The lowest energy per electron in the attractive Hubbard model on the hyperkagome lattice

Spin-½ electrons move on an infinite three-dimensional lattice with sites A, B, C, D, E and F in each cell. Each cell's bonds, with the far end's cell offset in brackets, are A–B, A–C, A–D, B–C, B–E, C–F, D–B(1,0,0), D–E(1,0,0), E–C(0,1,0), E–F(0,1,0), F–A(0,0,1), F–D(0,0,1). Each site has four bonds.

  H = −Σ_bonds t T_ij + Σ_sites U d_i,

with T_ij = Σ_σ (c†_iσ c_jσ + h.c.), n_i = n_i↑ + n_i↓ and d_i = n_i↑ n_i↓. Here t = 1 and U = −4. What is the least x = x_c for which H + xN ≥ 0 at every electron number N? Then −x_c is the infimum of the energy per electron.

Bounds are rounded outwards (lower ones down, upper ones up), and Lanczos's values of Δ up. Percentages come from the printed bounds.

A lower bound on x_c. A pair of energy Δ shows that x_c ≥ −Δ/2. At wave vector k the one-electron levels solve ε⁶ − 12ε⁴ + (8 + 2 cos k₁ + 2 cos k₂ + 2 cos k₃ + 2 cos(k₁ + k₂ + k₃))ε³ + (30 − 6 cos k₁ − 6 cos k₂ − 6 cos k₃ − 2 cos(k₁ + k₂) − 2 cos(k₁ + k₃) − 2 cos(k₂ + k₃) − 6 cos(k₁ + k₂ + k₃))ε² − (24 − 8 cos(k₁ + k₂) − 8 cos(k₁ + k₃) − 8 cos(k₂ + k₃))ε − 8 + 8 cos k₁ + 8 cos k₂ + 8 cos k₃ − 8 cos(k₁ + k₂) − 8 cos(k₁ + k₃) − 8 cos(k₂ + k₃) + 8 cos(k₁ + k₂ + k₃) = 0. Apply c†_A↑ c†_A↓ + c†_B↑ c†_B↓ + c†_C↑ c†_C↓ + c†_D↑ c†_D↓ + c†_E↑ c†_E↓ + c†_F↑ c†_F↓, summed over the cells R with phase exp(ik·R) at k = (0, 0, 0), to the empty lattice. Lanczos's recursion from this state has the diagonal elements −4, −2, −2, −2, −2 and squared couplings 16, 8, 8, 8. Two vectors give Δ = −3 − √(1 + 16) ≤ −7.1231, and further ones −7.7115, −7.8854 and −7.9498.
A larger basis has every configuration, up to translation, that H reaches in a few steps from a pair within one site. With 78 of them, the lowest Δ is about −7.712 at k = (0, 0, 0), −7.615 at (0, 0, π/2), −7.454 at (0, 0, π), −7.515 at (π/2, π/2, −π/2), −7.371 at (2π/3, 2π/3, 2π/3), −7.337 at (π, π, π/2) and −7.002 at (π, π, π). At k = (0, 0, 0) the proved bounds are:
steps | configurations | x_c is at least
1 | 30 | 3.5615
2 | 78 | 3.8557
3 | 174 | 3.9427
4 | 366 | 3.9749
5 | 690 | 4.0041
One electron at k = (0, 0, 0) has energy at most −4.0000, so x_c ≥ 4, which is no better.

An upper bound. Spread the terms of one cell of H + xN over equivalent places in a cluster operator h. The whole is then a positive sum of symmetric copies of h, so if the empty state is lowest in each, it is an exact ground state. The table has the least x for which this was proved, with each type of term's total shared equally and with the shares optimized. All sites are equivalent. Sites are named by position, so B100 is site B of cell (1,0,0).
row | sites | bonds | equal weights | optimized | excess over 4.0041 | seconds
(a) | A000 B000 | 1 | 5.124 | 5.124 | 28% | <0.1
(b) | A000 B000 C000 | 3 | 4.829 | 4.829 | 21% | <0.1
(c) | A000 B000 C000 D000 | 4 | 5.093 | 4.667 | 17% | <0.1
(d) | D000 A100 B100 C100 E100 | 6 | 4.924 | 4.562 | 14% | 0.1
(e) | A000 D000 B100 E100 C110 F110 | 7 | 5.123 | 4.498 | 12% | 0.4
(f) | D010 E100 A110 B110 C110 E110 F110 | 9 | 4.936 | 4.446 | 11% | 0.9
(g) | A000 D000 A100 B100 C100 E100 C110 F110 | 10 | 5.122 | 4.408 | 10% | 3

Row (a), with sites numbered from 1 as listed, has bonds 12. At x = 5.13, take
  h = −12 T_12 − 24(d_1 + d_2)/2 + 30.78(n_1 + n_2)/2.
With 1, 2, … electrons the lowest levels are all positive: about 3.39, 0.04, 22.17, 37.56. So x_c ≤ 5.13. The table's 5.124 has a separate certificate, not shown, with less rounded coefficients.

Row (b) has bonds 12 13 23. At x = 4.83, take
  h = −12(T_12 + T_13 + T_23)/3 − 24(d_1 + d_2 + d_3)/3 + 28.98(n_1 + n_2 + n_3)/3.
The levels are all positive: about 1.66, 0.006, 10.90, 16.78, 28.30, 33.96. So x_c ≤ 4.83. The table's 4.829 has a separate certificate.

Row (d) has bonds 13 15 23 24 34 35. At x = 4.57, take
  h = −11.997(T_13 + T_23 + T_34 + T_35)/4 − 0.003(T_15 + T_24)/2 − 8.638(d_1 + d_2 + d_4 + d_5)/4 − 15.362 d_3 + 12.046(n_1 + n_2 + n_4 + n_5)/4 + 15.374 n_3.
The levels are all positive: about 0.58, 0.02, 2.50, 3.54, 6.07, 7.11, 9.77, 10.72, 24.40, 30.84. So x_c ≤ 4.57. The table's 4.562 has a separate certificate.

Row (e) has bonds 12 23 24 34 45 46 56. At x = 4.5, take
  h = −0.611 T_12 − 0.593 T_23 − 3.202 T_24 − 2.499 T_34 − 5.104(T_45 + T_46)/2 + 0.009 T_56 + 0.512 d_1 − 4.463 d_2 − 2.749 d_3 − 13.353 d_4 − 3.947(d_5 + d_6)/2 + 0.135 n_1 + 4.996 n_2 + 3.293 n_3 + 13.423 n_4 + 5.153(n_5 + n_6)/2.
The levels are all positive: about 0.003, 0.006, 0.19, 0.78, 2.83, 3.76, 5.98, 6.91, 10.66, 12.23, 24.38, 30.00. So x_c ≤ 4.5. The table's 4.498 has a separate certificate.

Row (g) is best, and equal weights reach only 4.829. Result: 4.0041 ≤ x_c ≤ 4.408. So no larger complex can lie more than 0.4039 per electron below the best of the trial states. The upper bound comes from row (g), by a separate certificate that is not shown.